Bounds on the lowest ²A₁ and ⁴B₂ levels of HeH₃²⁺ (75° rhombus, R = 1.5 bohr)

Three electrons move in the continuum around fixed nuclei: H(1), He, H(2) and H(3) go round a rhombus of side R, whose angle at H(1) is 75°, where R = 1.5. In atomic units Ĥ = h₁ + h₂ + h₃ + 1/r₁₂ + 1/r₁₃ + 1/r₂₃, with h = −∇²/2 − 1/r_H(1) − 2/r_He − 1/r_H(2) − 1/r_H(3). Energies omit the nuclear repulsion, 2·1/1.5 + 2·2/1.5 + 2/1.826 + 1/2.38 ≈ 5.515. The point group is C2v, with H(1) at (0, 1.19, −0.18), He at (0, 0, 0.73), H(2) at (0, −1.19, −0.18) and H(3) at (0, 0, −1.10). In each of the sectors ²A₁ (totally symmetric) and ⁴B₂ (transforming like y), the levels are E₀ ≤ E₁ ≤ …, with each multiplet counted once. Enclose E₀.

Bounds are rounded outwards (lower ones and ρ down, upper ones up). Percentage gaps come from the printed numbers.

The simplest bound unites the centres. With the hydrogen-like g_A = −∇²/2 − 5/r_A, h = (1/5)g_H(1) + (2/5)g_He + (1/5)g_H(2) + (1/5)g_H(3), so dropping the repulsion and filling each g's shells gives at least −28.125 for doublets (1s² 2s) and −18.75 for quartets (1s 2s 2p). The states of h below −0.6 are counted by the eigenvalues above 1 of its Birman–Schwinger kernel. Expanding that in 2024 Sturmians, with a bound on the rest, shows that eigenvalue number 30 is at most 0.967, so there are only 29: 12×a₁ + 7×b₂ + 7×b₁ + 3×a₂. Gaussian orbitals |i⟩ approximate those, and 5×a₁ + 3×b₂ + a₂ + 2×b₁ more allow for correlation. Bounds on their residuals prove h ≥ Σ eᵢ|i⟩⟨i| − 0.6(1 − P), where P projects on all 40. These are the main ones used below, with their radius about the centre of charge, their mean inverse distance from each kind of centre (which shows where they sit) and their e:

orbital | √⟨r²⟩ | ⟨1/r_H(1)⟩ | ⟨1/r_He⟩ | ⟨1/r_H(3)⟩ | e
1a₁ | 1.02 | 0.74 | 1.86 | 0.65 | −3.976
2a₁ | 1.40 | 0.73 | 0.94 | 1.13 | −2.722
1b₂ | 1.55 | 0.95 | 0.70 | 0.62 | −2.489
1b₁ | 1.75 | 0.57 | 0.69 | 0.57 | −1.970
3a₁ | 2.1 | 0.68 | 0.65 | 0.65 | −1.740
4a₁ | 2.3 | 0.52 | 0.60 | 0.60 | −1.570
2b₂ | 2.3 | 0.52 | 0.55 | 0.50 | −1.395
1a₂ | 2.6 | 0.48 | 0.45 | 0.42 | −1.256

Without repulsion a configuration has its bare energy, the sum of its e. Bazley's projection restores part of the repulsion: by Cauchy–Schwarz, 1/r₁₂ is at least the operator that is (Q r₁₂ Q)⁻¹ on a set Q of orbital pairs and 0 elsewhere. One use of it is to split Ĥ into pairs, as half the sum of hᵢ + hⱼ + 2/rᵢⱼ. Each term is then above −5.581 (³A₁) as a triplet and −6.146 (¹A₁) as a singlet. That gives (3/4)(−5.581 − 6.146) ≥ −8.796 for doublets, which have on average 3/2 pairs of each kind, and (3/2)(−5.581) ≥ −8.372 for quartets, whose three pairs are all triplets. With the three projected repulsions kept together, a state with an electron outside P is only known to lie above the other two electrons' bound plus that electron's −0.6. That is a ceiling on the bounds, at −6.964 − 0.6 = −7.564 for doublets and −6.122 − 0.6 = −6.722 for quartets. With all pairs in Q, the sectors with the lowest bounds are:

sector | lowest configuration | bare | configurations | E₀ ≥
²A₁ | (1a₁)² 2a₁ | −3.976 − 3.976 − 2.722 = −10.674 | 5701 | −8.454
²B₂ | (1a₁)² 1b₂ | −3.976 − 3.976 − 2.489 = −10.441 | 5414 | −8.284
²B₁ | (1a₁)² 1b₁ | −3.976 − 3.976 − 1.970 = −9.922 | 5245 | −7.861
²A₂ | (1a₁)² 1a₂ | −3.976 − 3.976 − 1.256 = −9.208 | 4960 | ceiling
⁴B₂ | 1a₁ 2a₁ 1b₂ | −3.976 − 2.722 − 2.489 = −9.187 | 2512 | −7.535
⁴B₁ | 1a₁ 2a₁ 1b₁ | −3.976 − 2.722 − 1.970 = −8.668 | 2447 | −7.075
⁴A₁ | 1a₁ 2a₁ 3a₁ | −3.976 − 2.722 − 1.740 = −8.438 | 2519 | −6.963
⁴A₂ | 1a₁ 1b₂ 1b₁ | −3.976 − 2.489 − 1.970 = −8.435 | 2402 | −6.855

The next bare energies in ²A₁ are (1a₁)² 3a₁ at −9.692, (1a₁)² 4a₁ at −9.522 and 1a₁ (2a₁)² at −9.420. The next bare energies in ⁴B₂ are 1a₁ 1b₂ 3a₁ at −8.205, 1a₁ 2a₁ 2b₂ at −8.093 and 1a₁ 1b₂ 4a₁ at −8.035. With Q limited to pairs of the lowest orbitals (25 s in all), the ceiling and the first two levels' bounds are:

orbitals | ²A₁ ceiling | E₀ ≥ | E₁ ≥ | ⁴B₂ ceiling | E₀ ≥ | E₁ ≥
2 | −7.660 | −8.956 | −8.801 | −7.066 | −8.658 | −8.207
3 | −7.653 | −8.794 | −8.624 | −6.768 | −7.675 | −7.642
4 | −7.650 | −8.791 | −8.621 | −6.768 | −7.675 | −7.642
6 | −7.629 | −8.581 | −8.300 | −6.755 | −7.620 | −7.551
9 | −7.625 | −8.566 | −8.248 | −6.750 | −7.602 | −7.306
13 | −7.621 | −8.555 | −7.928 | −6.746 | −7.589 | −6.981
29 | −7.612 | −8.538 | −7.820 | −6.741 | −7.577 | −6.792
34 | −7.592 | −8.507 | −7.790 | −6.731 | −7.556 | −6.773
40 | −7.564 | −8.454 | −7.756 | −6.722 | −7.535 | −6.754

For a normalized ψ of K symmetrized correlated Gaussians, λ = ⟨Ĥ⟩ is an upper bound and r = (Ĥ − λ)ψ is the residual. If λ < ρ ≤ E₁, then (Ĥ − E₀)(Ĥ − ρ) ≥ 0, which gives Temple's E₀ ≥ λ − ‖r‖²/(ρ − λ). Even with half its kinetic energy, h is certified to stay above −6.3. So with T the electrons' kinetic energy and any s > 0, Ĥ + c ≥ (T + s)/2 for c = 18.9 + s/2. Dividing the product by Ĥ + c discounts the residual's short wavelengths, and gives the weighted bound E₀ ≥ λ − μ(ρ + c)/(ρ − λ) for a certified μ ≥ 2⟨r|(T + s)⁻¹|r⟩. Both norms are rounded up far enough to cover the rounding of λ.

²A₁ has ρ = −7.756, s = 5 and c = 21.4:

K | λ | ‖r‖² | μ | Temple's bound | weighted bound | seconds
4 | −8.229 | 6.01 | 0.160 | −21.0 | −12.845 | 0.2
8 | −8.296 | 4.39 | 0.106 | −16.43 | −10.975 | 0.5
16 | −8.342 | 3.50 | 0.0533 | −14.32 | −9.583 | 1.2
32 | −8.364 | 2.36 | 0.0188 | −12.25 | −8.786 | 4.5
64 | −8.372 | 1.21 | 0.00667 | −10.34 | −8.520 | 15
128 | −8.3748 | 0.761 | 0.00198 | −9.61 | −8.4185 | 58
256 | −8.3756 | 0.418 | 0.000516 | −9.051 | −8.3870 | 220

In the last row ρ − λ = 0.6196, so the weighted bound subtracts 0.000516·13.644/0.6196 ≤ 0.0114.

⁴B₂ has ρ = −6.754, s = 5 and c = 21.4:

K | λ | ‖r‖² | μ | Temple's bound | weighted bound | seconds
4 | −7.378 | 6.03 | 0.182 | −17.05 | −11.650 | 0.2
8 | −7.459 | 3.90 | 0.0766 | −13.00 | −9.051 | 0.4
16 | −7.493 | 2.45 | 0.0300 | −10.81 | −8.088 | 1.1
32 | −7.506 | 1.78 | 0.0120 | −9.88 | −7.740 | 3.2
64 | −7.5120 | 0.955 | 0.00377 | −8.78 | −7.5849 | 12
128 | −7.5134 | 0.535 | 0.000963 | −8.218 | −7.5320 | 50
256 | −7.51385 | 0.318 | 0.000267 | −7.933 | −7.51900 | 180

In the last row ρ − λ = 0.75985, so the weighted bound subtracts 0.000267·14.646/0.75985 ≤ 0.00515.

Here are the lower bounds together. In brackets is each one's gap to the best upper bound, relative to the ionization energy (the ion's ground energy, from a separate trial function, less this level's upper bound: −6.916 + 8.375 = 1.459 for ²A₁) and the mean electron repulsion (1.572 for ⁴B₂).

method | ²A₁ | ⁴B₂
united centres | −28.125 (1354%) | −18.75 (715%)
bare | −10.674 (158%) | −9.187 (106%)
pairs | −8.796 (29%) | −8.372 (55%)
Bazley, 40 orbitals | −8.454 (5.4%) | −7.535 (1.3%)
Temple | −9.051 (46%) | −7.933 (27%)
weighted | −8.3870 (0.78%) | −7.51900 (0.33%)
E₀ ∈ | [−8.3870, −8.3756] | [−7.51900, −7.51385]

⁴B₂ − ²A₁ is in [0.85660, 0.87315], and the first row whose bound on ⁴B₂ proves that order is "pairs". Adding at least 5.515 for the centres puts ²A₁ above −2.872, at least 0.475 above separated ground-state He + H + H⁺ + H⁺ (at most −(2 − 5/16)² − 1/2 ≤ −3.347, by a screened 1s² trial function). Adding at least 5.515 for the centres puts ⁴B₂ above −2.004, at least 0.996 above separated ground-state He⁺ + H + H + H⁺ (−2 − 1/2 − 1/2 = −3). The lowest doublet is ²A₁, as the same methods give ²B₂ ≥ −8.284, ²B₁ ≥ −7.861 and at least −7.564 in every other sector. The lowest quartet is ⁴B₂, as the same methods give ⁴B₁ ≥ −7.075, ⁴A₁ ≥ −6.963 and ⁴A₂ ≥ −6.855. The last trial functions have these means, which are not bounds (Σ runs over the electrons or their pairs, and equivalent centres are averaged):

state | kinetic energy | r₁₂ | Σ1/rᵢⱼ | Σ1/r_H(1) | Σ1/r_He | Σ1/r_H(3)
²A₁ | 4.181 | 1.87 | 2.062 | 2.134 | 3.974 | 2.403
⁴B₂ | 4.375 | 2.19 | 1.572 | 2.307 | 3.281 | 2.285